Bottom of the lowest band, from local energies, in a face-centred cubic lattice with space group Fd3̄m

A particle in the infinite continuum has H = −∇² + V, where

V = −0.2 C₁ + 3 C₂
C₁ = cos(3x + y + z) + cos(3x + y − z) + cos(3x − y + z) − cos(3x − y − z) + cyclic
C₂ = cos 2x cos 2y cos 2z

Lengths are in units of a/2π and energies of (2πħ/a)²/2m, for a cube of side a. Reciprocal vectors G = (h, j, l) have integer entries that are all even or all odd, and |G|² = h² + j² + l². Bound the least energy E₀, which is measured from V's mean. “+ cyclic” adds the two images, under x → y → z → x, of all the terms before it in its sum.

Bounds and percentage ranges are rounded outwards (lower limits down, upper ones up). Percentages come from the printed numbers.

Term by term V ≥ −(0.2×12 + 3×1) = −5.4, and subdividing the cell proves V ≥ v = −3.03. To improve on E₀ ≥ −3.03, write H = (∇ + ∇S)†·(∇ + ∇S) + ε, with S real and periodic. Here ε = V + ∇²S − |∇S|² is the local energy of exp(−S). The first term is nonnegative and annihilates exp(−S), so min ε ≤ E₀ ≤ max ε (Barta).

Build S from C₁ and C₂. Each symmetrized wave C below has −∇²C = tC, so its coefficient in ∇Cᵢ·∇Cⱼ is that in CᵢCⱼ times (tᵢ + tⱼ − t)/2.

wave | t | size at most
C₁ | 11 | 12
C₂ | 12 | 1
C₃ = sin(x + y) sin z + cos(x − y) cos z | 3 | 2
C₄ = cos(2x + 2y) − cos(2x − 2y) + cyclic | 8 | 6
C₅ = cos 4x + cos 4y + cos 4z | 16 | 3
C₆ = cos(3x + 3y + z) − cos(3x + 3y − z) + cos(3x − 3y + z) + cos(3x − 3y − z) + cyclic | 19 | 12
C₇ = cos 4x sin 2y sin 2z + cyclic | 24 | 3
C₈ = cos(5x + y + z) − cos(5x + y − z) − cos(5x − y + z) − cos(5x − y − z) + cyclic | 27 | 12
C₉ = cos(4x + 4y) + cos(4x − 4y) + cyclic | 32 | 6
C₁₀ = cos(5x + 3y + z) + cos(5x + 3y − z) − cos(5x − 3y + z) + cos(5x − 3y − z) + cos(5x + y + 3z) − cos(5x + y − 3z) + cos(5x − y + 3z) + cos(5x − y − 3z) + cyclic | 35 | 24
C₁₁ = sin 4x sin 4y cos 2z + cyclic | 36 | 3
C₁₂ = sin 6x sin 2y + sin 6x sin 2z + cyclic | 40 | 6
C₁₃ = cos(5x + 3y + 3z) + cos(5x + 3y − 3z) + cos(5x − 3y + 3z) − cos(5x − 3y − 3z) + cyclic | 43 | 12
C₁₄ = cos 6x cos 2y cos 2z + cyclic | 44 | 3
C₁₅ = cos 4x cos 4y cos 4z | 48 | 1

C₁² = 6 − 3 C₄ + 12 C₂ − 8 C₇ + 2 C₉ − 4 C₁₁ − 2 C₁₂ + 2 C₁₄, so |∇C₁|² = 66 − 21 C₄ + 60 C₂ + 8 C₇ − 10 C₉ + 28 C₁₁ + 18 C₁₂ − 22 C₁₄
C₁C₂ = (3/4) C₃ + (1/4) C₁ + (1/8) C₆ − (1/8) C₈ + (1/8) C₁₀ + (1/8) C₁₃, so ∇C₁·∇C₂ = (15/2) C₃ + (3/2) C₁ + (1/4) C₆ + (1/4) C₈ − (3/4) C₁₀ − (5/4) C₁₃
C₂² = 1/8 + (1/8) C₅ + (1/16) C₉ + (1/8) C₁₅, so |∇C₂|² = 3/2 + (1/2) C₅ − (1/4) C₉ − (3/2) C₁₅

For S = s₁C₁ + s₂C₂, ε has mean −66 s₁² − 1.5 s₂², and its terms include C₁ times −0.2 − 11 s₁ − 3 s₁s₂ and C₂ times 3 − 12 s₂ − 60 s₁².

The coefficients −1/55 and 0.25 would make ∇²S cancel V. Tuned for a term-by-term estimate, S = −0.017 C₁ + 0.25 C₂ gives
ε = −0.112824 − 0.00025 C₁ − 0.01734 C₂ + 0.06375 C₃ + 0.006069 C₄ − 0.03125 C₅ + 0.002125 C₆ − 0.002312 C₇ + 0.002125 C₈ + 0.018515 C₉ − 0.006375 C₁₀ − 0.008092 C₁₁ − 0.005202 C₁₂ − 0.010625 C₁₃ + 0.006358 C₁₄ + 0.09375 C₁₅.
The waves add up to at most 0.8959 in size, so E₀ ≥ −1.009.

Tuned for the true minimum, S = −0.015 C₁ + 0.24 C₂ gives
ε = −0.10125 − 0.0242 C₁ + 0.1065 C₂ + 0.054 C₃ + 0.004725 C₄ − 0.0288 C₅ + 0.0018 C₆ − 0.0018 C₇ + 0.0018 C₈ + 0.01665 C₉ − 0.0054 C₁₀ − 0.0063 C₁₁ − 0.00405 C₁₂ − 0.009 C₁₃ + 0.00495 C₁₄ + 0.0864 C₁₅.
Subdivision proves −0.330 ≤ ε ≤ 0.34 everywhere.

Since min ε is concave in S, it can be maximized numerically, and then proved by subdivision. The listed waves join S in order of their terms' sizes in the last ε above. The shortfall is measured from the upper end of −0.1127 ≤ E₀ ≤ −0.1126, which Ritz's method and a Schur complement give in 795 fully symmetric functions (the ground state is positive, so it has that symmetry).

waves in S | rounded coefficients of C₁, C₂ | E₀ ≥ | relative shortfall | time
C₁ and C₂ | −0.015, 0.24 | −0.323 | 187% | 1.7 s
+ C₃, C₁₀ | −0.015, 0.24 | −0.264 | 134% | 6.3 s
+ C₅, C₉, C₁₃ | −0.017, 0.24 | −0.204 | 81% | 0.8 s
+ C₄, C₆, C₇, C₈, C₁₁, C₁₂, C₁₄, C₁₅ | −0.017, 0.25 | −0.125 | 11% | 1.0 s

Add one wave to C₁ and C₂ and optimize again, for six of the 13 others. C₃ with a rounded coefficient of 0.023 gives E₀ ≥ −0.265 (removing 28% of the shortfall), C₅ with −0.0050 gives −0.286 (18%), C₉ with 0.00071 gives −0.299 (11%), C₁₃ with −0.00055 gives −0.276 (22%) and C₁₅ with 0.0015 gives −0.282 (19%). C₁₀ removes little or nothing.

Second-order perturbation theory gives −0.2²×6/11 − 3²×(1/8)/12 ≈ −0.1156, which is provably too low, by 2.5% to 2.7% of |E₀|.